Anticommutation bounds for the Γ model on a truncated tetrahedron

With Pauli matrices X, Y, Z on 12 sites, H is the sum of
YᵢZⱼ + ZᵢYⱼ on i–j = 1–2, 3–4, 5–6, 7–8, 9–10, 11–12
XᵢZⱼ + ZᵢXⱼ on i–j = 1–12, 2–3, 4–5, 6–7, 8–9, 10–11
XᵢYⱼ + YᵢXⱼ on i–j = 1–11, 2–4, 3–9, 5–7, 6–12, 8–10
Bound its lowest eigenvalue E₀.

Bounds, including those on the stars' eigenvalues, are rounded outwards (lower ones down, upper ones up). Percentages come from the printed bounds.

The 36 terms alone give E₀ ≥ −36×1 = −36. If strings P anticommute in pairs, (Σ cP)² = Σ c². Split H into such groups, and add up their minima:
  Y₁Z₂ + X₂Z₃ + Y₂X₄ ≥ −√3
  Z₁Y₂ + X₁Z₁₂ + Y₁X₁₁ ≥ −√3
  Y₃Z₄ + X₄Z₅ + X₂Y₄ ≥ −√3
  Z₃Y₄ + Z₂X₃ + Y₃X₉ ≥ −√3
  Y₅Z₆ + X₆Z₇ + Y₆X₁₂ ≥ −√3
  Z₅Y₆ + Z₄X₅ + Y₅X₇ ≥ −√3
  Y₇Z₈ + X₈Z₉ + Y₈X₁₀ ≥ −√3
  Z₇Y₈ + Z₆X₇ + X₅Y₇ ≥ −√3
  Y₉Z₁₀ + X₁₀Z₁₁ + X₈Y₁₀ ≥ −√3
  Z₉Y₁₀ + Z₈X₉ + X₃Y₉ ≥ −√3
  Y₁₁Z₁₂ + Z₁X₁₂ + X₆Y₁₂ ≥ −√3
  Z₁₁Y₁₂ + Z₁₀X₁₁ + X₁Y₁₁ ≥ −√3
So E₀ ≥ −12×√3 ≥ −20.785.

Or split H into stars, each with half of each of one site's bonds. Their lowest eigenvalues are at least −1.708 for {1…12}, so E₀ ≥ −20.496.

From above, take a stabilizer state with X₁Y₁₁ = Y₁X₁₁ = X₂Y₄ = Y₂X₄ = X₃Y₉ = Y₃X₉ = X₅Y₇ = Y₅X₇ = X₆Y₁₂ = Y₆X₁₂ = X₈Y₁₀ = Y₈X₁₀ = −1. The other 24 terms average 0, as each anticommutes with one of these (Y₁Z₂ with X₁Y₁₁, Z₁Y₂ with X₁Y₁₁, Y₃Z₄ with X₂Y₄, Z₃Y₄ with Y₂X₄, Y₅Z₆ with X₅Y₇, Z₅Y₆ with X₅Y₇, Y₇Z₈ with Y₅X₇, Z₇Y₈ with X₅Y₇, …). So E₀ ≤ −12×1 = −12.

A Lanczos vector on 4096 states certifies E₀ ≤ −16.55007. Relative to that upper bound, the groups are 26% off, the stars 24% and the stabilizer state 27%. A moment bound minimizes ⟨H⟩ requiring only ⟨O†O⟩ ≥ 0, for O in the span of 1 and:
  the 36 single Paulis (96 moments after symmetry): E₀ ≥ −30.001, 81% off
  the 36 terms, knowing only which anticommute (Lovász): E₀ ≥ −20.785, 26% off
  the terms, with their true products (150 moments): E₀ ≥ −19.667, 19% off
  + all strings on a site or bond (1356 moments, 1 s): E₀ ≥ −17.528, 5.9% off
  + products of touching terms (2784 moments, 11 s): E₀ ≥ −17.054, 3.0% off

Uncertified means of each type of term:
term | Lovász | last relaxation | a ground state
YZ | −0.577 | −0.474 | −0.460
ZY | −0.577 | −0.474 | −0.460
XZ | −0.577 | −0.430 | −0.413
ZX | −0.577 | −0.518 | −0.506
XY | −0.577 | −0.430 | −0.413
YX | −0.577 | −0.518 | −0.506